The third electron miniband of a GaAs/AlGaAs superlattice with six layers in 25 nm

At zero in-plane momentum, an electron's envelope u(z) has H = −(d/dz) p (d/dz) + V, with p = (38.1/m) meV nm² for a relative mass m. These model layers repeat without end:

layer | material | d (nm) | V (meV) | m
1 | Al0.3Ga0.7As | 1.5 | 250 | 0.092
2 | GaAs | 6 | 0 | 0.067
3 | Al0.4Ga0.6As | 3 | 330 | 0.1
4 | GaAs | 7 | 0 | 0.067
5 | Al0.2Ga0.8As | 2.5 | 165 | 0.084
6 | GaAs | 5 | 0 | 0.067

Enclose miniband 3 for all Bloch vectors, in meV.

All bounds are rounded outwards (lower ones down, upper ones up). Widths, gaps and percentages come from the printed bounds.

A free (Neumann) cut lets u jump, so it can only lower the levels. A hard (Dirichlet) one forces u = 0, and can only raise them. Neither leaves any dependence on the Bloch vector. Cutting all six interfaces leaves boxes with levels V + p(jπ/d)², from j = 0 if free and j = 1 if hard. Here p ≈ 414.13, 568.66, 381.00, 568.66, 453.57, 568.66 and pπ²/d² ≈ 1816.6, 155.90, 417.81, 114.54, 716.25, 224.50. Rounded outwards, the free levels start 0, 0, 0, 114 and the hard ones 115, 156, 225, 459.

Cutting through the middles of layers 1, 3 and 5 leaves three wells.

between layers | lowest free levels ≥ | lowest hard levels ≤
1 and 3 | 47.8, 208.7 | 81.2, 328.8
3 and 5 | 39.1, 161.0 | 59.5, 240.3
5 and 1 | 45.1, 211.3 | 107.6, 437.3

Sorted, these put miniband 3 in [47.8, 107.6] and miniband 4 above 161.0, which proves a gap between them.

Each level is certified by a count. A layer's solution with end values u and w gives ⟨H − E⟩ = a(u² + w²) − 2buw, where q = √(|E − V|/p), a = pq cot qd and b = pq/sin qd (hyperbolic if E < V). Adding these forms gives an exact Schur complement, a cyclic matrix in which neighbouring interfaces couple by −b (the last by +b if u is antiperiodic). So the levels below E number Σ ⌊qd/π⌋, over layers with E > V, plus that matrix's negative pivots (Wittrick–Williams).

By Floquet theory the bottom of miniband 3 is the third periodic level. At E = 82.4, with p and q unrounded in the later columns:

layer | E − V | q | qd | a | b
1 | −167.6 | 0.6362 | 0.954 | 355.20 | 238.25
2 | 82.4 | 0.3807 | 2.284 | −187.25 | 286.22
3 | −247.6 | 0.8061 | 2.418 | 312.05 | 55.15
4 | 82.4 | 0.3807 | 2.665 | −418.89 | 471.52
5 | −82.6 | 0.4267 | 1.067 | 245.55 | 151.09
6 | 82.4 | 0.3807 | 1.903 | −74.75 | 229.01

From the interface before layer 1, the diagonal is 280.45, 167.95, 124.80, −106.84, −173.34, 170.80 and the corner entry −229.01. These rounded entries have pivots 280, −34.4, 2503, −108, 1884, 0.46, of the same signs as the exact ones, so the count is 0 + 2 = 2 and the bottom is above 82.4.

The top of miniband 3 is the third antiperiodic level. At E = 85.7:

layer | E − V | q | qd | a | b
1 | −164.3 | 0.6299 | 0.945 | 353.73 | 238.92
2 | 85.7 | 0.3882 | 2.329 | −209.17 | 304.12
3 | −244.3 | 0.8008 | 2.402 | 310.13 | 55.68
4 | 85.7 | 0.3882 | 2.717 | −488.90 | 536.43
5 | −79.3 | 0.4181 | 1.045 | 243.15 | 152.16
6 | 85.7 | 0.3882 | 1.941 | −85.69 | 236.80

From the interface before layer 1, the diagonal is 268.04, 144.56, 100.96, −178.77, −245.75, 157.46 and the corner entry 236.80. These rounded entries have pivots 268, −68.4, 1453, −181, 1345, −0.88, of the same signs as the exact ones, so the count is 0 + 3 = 3 and the top is below 85.7.

Bisecting on the same count gives the levels for each choice of cut:

cut at | bottom ≥ | top ≤ | excess over the last row's width | time
every interface | 0 | 225 | 6888% | –
every barrier | 47.8 | 107.6 | 1757% | 0.5 s
middle of layer 1 only | 62.0 | 89.3 | 748% | 80 ms on average
middle of layer 2 only | 66 | 182 | 3502% | –
middle of layer 3 only | 82.12 | 86.01 | 21% | –
middle of layer 4 only | 57 | 172 | 3471% | –
middle of layer 5 only | 73.5 | 94.5 | 552% | –
middle of layer 6 only | 73 | 175 | 3068% | –
no cut | 82.43 | 85.65 | – | 87 ms

The free cut in layer 1 loses about 20 at the bottom. Adding γu² just after it and subtracting γu² just before it changes nothing in the uncut crystal, but makes the bound 79.66 at γ = −590, 82.42 at γ = −1200 and 80.13 at γ = −2400 meV nm. These γ are chosen from the uncut crystal's edge state, as about half, once and twice its p(du/dz)/u ≈ −1182 there.

With no cut, the bottom is also at most 82.44 and the top at least 85.64, so the width lies in [3.20, 3.22]. Miniband 2 ends in [57.47, 57.48], so the gap below lies in [24.95, 24.97]. Miniband 4 starts in [181.91, 181.92], so the gap above lies in [96.26, 96.28].